He⁺ in a hard sphere with an electric field

In atomic units and without spin, H = ½p² − 2/r + 30z in the continuum ball r < 1, with ψ = 0 at its wall. Enclose E, the lowest level with L_z = 2. Levels are counted within that sector.

Bounds are rounded outwards (lower ones and floors down, upper ones up). Gaps come from the printed numbers.

Split off U = 30z, which is at least −30 in the ball. The rest separates, and local energies bound its first levels:
level | orbital | at least | with U = −30
1 | 3d | 13.31 | −16.69
2 | 4f | 21.36 | −8.64
3 | 5g | 30.58 | 0.58
4 | 4d | 37.25 | 7.25
5 | 6h | 40.98 | 10.98
6 | 5f | 50.52 | 20.52
7 | 7i | 52.55 | 22.55

Try f = r²(1 − r)Y(2, 2), where Y(ℓ, m) are normalized spherical harmonics with Condon–Shortley signs.
  zY(2, 2) = r[(√7/7)Y(3, 2)], and ⟨r⟩ = 7/10.
With ⟨½p²⟩ = 18 and ⟨1/r⟩ = 3/2, E ≤ 18 − 3 ≤ 15.00, and the variance is 202.8. Temple's bound E ≥ ⟨H⟩ − variance/(ρ − ⟨H⟩) needs a floor ρ under level 2 but above ⟨H⟩, and −8.64 is too low.

To raise it, replace U by sU − 30(1 − s), so that every level rises with s. A floor ρ for one level then stays valid at larger s. There, each negative root of (H − ρ)v = μ(H − ρ)²v in a basis gives a floor ρ + 1/μ for one of the levels below (Lehmann). With 105 polynomials, and each s chosen beforehand from their Ritz values:
s | floor used | new floors, from level 1 | seconds, given the matrices
0.05 | 22.55 for level 7 | −15.21, −7.14, 2.08, 8.74, 12.48, 22.02 | 0.005
0.35 | 22.02 for level 6 | −7.01, 1.54, 10.95, 17.43, 21.43 | 0.004
0.45 | 21.43 for level 5 | −4.52, 4.33, 13.86, 20.22 | 0.004
0.65 | 20.22 for level 4 | 0.15, 9.71, 19.59 | 0.004
1 | 19.59 for level 3 | 7.47, 18.53 | 0.004
With ρ = 18.53 as the floor for level 2, the single function f gives about 15.000 − 202.8/3.53, so E ≥ −43. Four orthogonal functions, each normalized, do better:
function | row of H | row of H² | coefficient
r²(1 − r)Y(2, 2) | 15.00, 8.09, 0, 0 | 427.9, 344.9, 170.5, 80.5 | 5
r³(1 − r)Y(3, 2) | 8.09, 24.75, 11.97, 9.94 | 344.9, 1170.9, 2092.7, 646.4 | −5
r³(1 − r)(r − 3/4)Y(3, 2) | 0, 11.97, 63.92, 2.96 | 170.5, 2092.7, 8360.4, 583.8 | 1
r⁴(1 − r)Y(4, 2) | 0, 9.94, 2.96, 36.40 | 80.5, 646.4, 583.8, 2427.4 | 1
That mixture has ⟨H⟩ ≈ 476.39/52 ≈ 9.16, ⟨H²⟩ ≈ 9799.4/52 ≈ 188.5 and variance 105, so −3 ≤ E ≤ 10.

Lehmann's lower bound is Temple's for the best mixture. Here it and Ritz's upper bound use polynomials in r, x, y and z that vanish at the wall, and Δ ≈ 11.1 is the distance to level 2.
degree | functions | Lehmann from 18.53 | Ritz | gap/Δ | seconds, given the matrices
3 | 1 | −43 | 16 | 5.3 | 0.003
4 | 3 | 4.8 | 9.8 | 0.45 | 0.004
5 | 6 | 7.27 | 8.00 | 0.066 | 0.003
6 | 10 | 7.44 | 7.56 | 0.011 | 0.003
7 | 15 | 7.472 | 7.486 | 0.0013 | 0.003
9 | 28 | 7.47721 | 7.47746 | 2.3e-5 | 0.004
11 | 45 | 7.4774177 | 7.4774197 | 1.8e-7 | 0.005
The first floor, −8.64, is below E itself.

The best function has ⟨z⟩ ≈ −0.344 (f has 0), and its largest weights are 0.5668 on Y(2, 2), 0.3494 on Y(3, 2), 0.0753 on Y(4, 2), 0.0080 on Y(5, 2) and 5.0e-4 on Y(6, 2) (uncertified).

Scaling the applied field:
factor | steps in s | level 2's floor before | after | lower | upper
0.1 | 1 | 18.36 | 21.34 | 13.2423 | 13.2424
0.3 | 1 | 12.36 | 21.13 | 12.7102 | 12.7103
0.7 | 4 | 0.36 | 20.02 | 10.2570 | 10.2571
1 | 5 | −8.64 | 18.53 | 7.4774 | 7.4775
1.3 | 6 | −17.64 | 16.52 | 4.1150 | 4.1151